Temple and Lehmann bounds for the Haken exciton potential in the p wave

In the continuum in three dimensions, H = −½∇² + V(r) in atomic units, with V(r) = −(1 + 2(e^(−0.5r) + e^(−r)))/r. Bound the lowest level E with ℓ = 1, using N-term polynomials in r times r² e^(−2r) or in r² times r² e^(−0.8r²) as reduced radial functions. Errors are relative to the binding energy.

Bounds are rounded outwards (lower ones down, upper ones up), and Temple's parameter ρ is rounded down. Errors and the gap come from the printed numbers.

Temple's bound, E ≥ ⟨H⟩ − σ²/(ρ − ⟨H⟩) with σ² = ⟨H²⟩ − ⟨H⟩², follows from (H − E)(H − ρ) ≥ 0. It needs a ρ above ⟨H⟩ and no higher than the rest of this sector's spectrum. Interval arithmetic shows V + 1/r² ≥ −0.2386 + 0.0178875/sinh²(0.75r) − 4.012340625 sech²(0.75r). That Pöschl–Teller potential, a constant plus ½[α²s(s − 1)/sinh²(αr) − α²b(b + 1) sech²(αr)] with α = 0.75, s = 1.06 and b = 3.31, adds ½[−α²(b − s − 2n)²] to that constant for n nodes. It therefore has its second level at −0.2386 + ½[−(0.75·0.25)²] ≈ −0.2562, so take ρ = −0.26. For reference, node counting gives −1.08598927 < E < −1.08598926. The tables give the N-term Ritz upper bound, that state's variance and Temple bound, and Lehmann's lower bound. Brackets give errors from the middle of the node count's interval.

For u = r² e^(−2r), Hu/u = 3/r − 2 − 2e^(−0.5r)/r − 2e^(−r)/r. ⟨1/r⟩ = 1, ⟨e^(−0.5r)/r⟩ = 4096/6561 ≈ 0.624295 and ⟨e^(−r)/r⟩ = 0.4096, so ⟨H⟩ ≈ −1.06779. The square is 9/r² − 12/r + 4 − 12e^(−0.5r)/r² + 8e^(−0.5r)/r − 8e^(−r)/r² + 8e^(−r)/r + 8e^(−1.5r)/r² + 4e^(−2r)/r², so ⟨H²⟩ ≈ 12.0000000 − 12.0000000 + 4.0000000 − 11.2373114 + 4.9943606 − 5.4613333 + 3.2768000 + 4.1031806 + 1.5802469 ≈ 1.255943 and σ² ≈ 0.11577. Temple subtracts 0.11577/0.80779 ≈ 0.1433.
With u normalized and ru added, the matrices of 1, H and H² are S ≈ [[1, 1.25], [1.25, 1.875]], H ≈ [[−1.06779, −1.26522], [−1.26522, −1.38854]] and G ≈ [[1.25594, 1.66161], [1.66161, 2.47163]]. From the unrounded entries, Ritz's equation is λ² + 0.7283111λ − 0.3779580 ≈ 0. Lehmann's bound, the best Temple bound in the span, is the root below ρ of det(G − ρH − λ(H − ρS)), here λ² − 0.5152626λ − 1.849925 ≈ 0.
N | Ritz | its σ² | its Temple bound | Lehmann
1 | −1.067 (1.7%) | 0.116 | −1.22 (12%) | −1.22 (12%)
2 | −1.0786 (0.68%) | 0.0611 | −1.154 (6.3%) | −1.127 (3.8%)
3 | −1.08545 (0.050%) | 0.00843 | −1.0957 (0.89%) | −1.0899 (0.36%)
4 | −1.085900 (0.0082%) | 0.00178 | −1.0881 (0.19%) | −1.08667 (0.063%)
6 | −1.0859876 (0.00015%) | 0.0000521 | −1.086051 (0.0057%) | −1.086006 (0.0015%)
8 | −1.085989230 (3.2×10⁻⁶%) | 1.72×10⁻⁶ | −1.0859914 (0.00020%) | −1.08598973 (0.000043%)
At N = 8 (60 ms), the Ritz state's innermost 1% of probability carries 78% of σ², and its outermost 1% carries 2%. The node count's ρ = −0.168 would take Lehmann's bound to −1.08598956 (0.000027%).

For u = r² e^(−0.8r²), Hu/u = −1/r + 4 − 1.28r² − 2e^(−0.5r)/r − 2e^(−r)/r. ⟨1/r⟩ = 8√10/(15√π) ≈ 0.9515329, ⟨r²⟩ = 25/16 = 1.5625, ⟨e^(−0.5r)/r⟩ ≈ 0.5726830 and ⟨e^(−r)/r⟩ ≈ 0.3564567, so ⟨H⟩ ≈ −0.809812. The square is 1/r² − 8/r + 16 + 2.56r − 10.24r² + 1.6384r⁴ + 4e^(−0.5r)/r² − 16e^(−0.5r)/r + 5.12r e^(−0.5r) + 8e^(−r)/r² − 16e^(−r)/r + 5.12r e^(−r) + 8e^(−1.5r)/r² + 4e^(−2r)/r², so ⟨H²⟩ ≈ 1.066667 − 7.612263 + 16.000000 + 3.044905 − 16.000000 + 5.600000 + 2.778701 − 9.162928 + 3.215750 + 3.738051 − 5.703308 + 1.758667 + 2.589067 + 0.920725 ≈ 2.234034 and σ² ≈ 1.57824. Temple subtracts 1.57824/0.549812 ≈ 2.871.
Adding r²u gives S ≈ [[1, 1.5625], [1.5625, 3.41797]], H ≈ [[−0.809812, −1.25755], [−1.25755, −0.885786]] and G ≈ [[2.23403, 2.39687], [2.39687, 6.41295]]. From the unrounded entries, Ritz's equation is λ² − 0.282764λ − 0.884844 ≈ 0. Lehmann's is λ² + 0.180038λ − 11.3259 ≈ 0.
N | Ritz | its σ² | its Temple bound | Lehmann
1 | −0.809 (26%) | 1.58 | −3.69 (240%) | −3.69 (240%)
2 | −0.809 (26%) | 1.587 | −3.70 (241%) | −3.46 (219%)
3 | −0.976 (10%) | 1.26 | −2.74 (152%) | −2.18 (101%)
4 | −0.982 (9.6%) | 1.305 | −2.79 (157%) | −2.16 (99%)
6 | −1.030 (5.2%) | 1.145 | −2.52 (132%) | −1.83 (69%)
8 | −1.051 (3.2%) | 1.01 | −2.33 (115%) | −1.68 (55%)
At N = 8 (1.2 s), the Ritz state's innermost 1% of probability carries 71% of σ², and its outermost 1% carries 1%.

With ρ = −0.26, the tables give at best −1.08598973 ≤ E ≤ −1.085989230, a gap of 0.000046%.